Effective mass along ∇x from the ground state's density, in a face-centred cubic lattice with space group F4̄3m

In the infinite continuum, H = −∇² + (∇²√ρ)/√ρ has ground state √ρ, where

ρ = 1 + 0.4 C₁ + 0.6 C₂
C₁ = cos x cos y cos z
C₂ = sin x sin y sin z

For small k along ∇x the lowest band is φ|k|². Bound φ = m/m*, which is also a mean-field condensate's superfluid fraction at this density.

Bounds are rounded outwards (lower ones down, upper ones up). Percentages come from the printed numbers.

For periodic u, the state √ρ exp(iκ(x + u)) has energy κ²J, where J = ⟨ρ|∇(x + u)|²⟩ is a mean over the cell. The best u is exact to order κ², so φ = min J. Subdividing the cell proves 0.39 ≤ ρ ≤ 1.61, so φ ≥ 0.39. By Cauchy–Schwarz, any conserved current also gives a lower bound. A uniform one gives φ ≥ 1/⟨1/ρ⟩ ≥ 0.92, and straight streamlines (Leggett) the mean of each line's harmonic mean, φ ≥ 0.93. At fixed x, ρ averages to 1, so no u(x) improves on φ ≤ 1.

Any u has a residual r = ∇·ρ∇(x + u), and correcting it would lower J by exactly ⟨r (−∇·ρ∇)⁻¹ r⟩. Replacing ρ there by its extremes puts the minimum between J − R/0.39 and J − R/1.61, where R = ⟨r (−∇²)⁻¹ r⟩. These seven waves are needed, with −∇²f = tf:

wave | t | mean square
f₁ = cos x sin y sin z | 3 | 1/8
f₂ = sin x cos y cos z | 3 | 1/8
f₃ = sin 2x | 4 | 1/2
f₄ = sin 2x cos 2y + sin 2x cos 2z | 8 | 1/2
f₅ = sin 2y sin 2z | 8 | 1/4
f₆ = cos 2x sin 2y sin 2z | 12 | 1/8
f₇ = sin 2x cos 2y cos 2z | 12 | 1/8

∇x·∇C₁ = −f₂ and ∇x·∇C₂ = f₁. So u = 0 has r = 0.6 f₁ − 0.4 f₂ and R = 0.6²×(1/8)/3 + 0.4²×(1/8)/3 ≈ 0.02167, giving 0.944 ≤ φ ≤ 0.987. Next vary u in f₁ and f₂.

−∇·(C₁∇f₁) = (1/2) f₅ + (3/4) f₆
−∇·(C₂∇f₁) = (1/4) f₃ − (1/2) f₄ + (3/4) f₇
−∇·(C₁∇f₂) = (1/4) f₃ + (1/2) f₄ + (3/4) f₇
−∇·(C₂∇f₂) = (1/2) f₅ − (3/4) f₆

With coefficients c₁ and c₂, J = 1 − 0.15 c₁ + 0.1 c₂ + 0.375 c₁² + 0.375 c₂². Near its minimum, u = 0.2 f₁ − 0.13 f₂ has J ≈ 0.97834 and
r = −0.01 f₂ − 0.017 f₃ + 0.086 f₄ − 0.001 f₅ − 0.1185 f₆ − 0.051 f₇.
Then R ≈ 0.000676 (its largest parts being 68% from f₄, 22% from f₆ and 5.3% from f₃), so 0.9766 ≤ φ ≤ 0.9780. The best u has the symmetry of ∇x·∇ρ, and all such waves up to a cutoff give:

symmetrized waves in u | J ≤ | φ ≥ | φ ≤ | width/(1 − φ) | time
2 with t ≤ 3 | 0.9784 | 0.9765 | 0.9780 | 6.7% | 0.9 ms
5 with t ≤ 8 | 0.97782 | 0.97727 | 0.97769 | 1.9% | 0.6 ms
11 with t ≤ 12 | 0.977615 | 0.977554 | 0.977600 | 0.21% | 0.7 ms
29 with t ≤ 27 | 0.9775887 | 0.9775864 | 0.9775882 | 0.0080% | 5 ms
66 with t ≤ 52 | 0.97758766 | 0.97758762 | 0.97758765 | 0.00013% | 2 ms

So 1.02292617 ≤ m*/m ≤ 1.02292622. Second order in ρ − 1 gives 1 − 0.02167, which is provably too high, by about 3.3% of 1 − φ.

Changing the modulation gives:

ρ | second order | certified φ
1 + 0.2 C₁ + 0.3 C₂ | 0.9946 | [0.9945, 0.9946]
1 + 0.6 C₂ | 0.9850 | [0.9845, 0.9846]
1 + 0.4 C₁ | 0.9933 | [0.9932, 0.9933]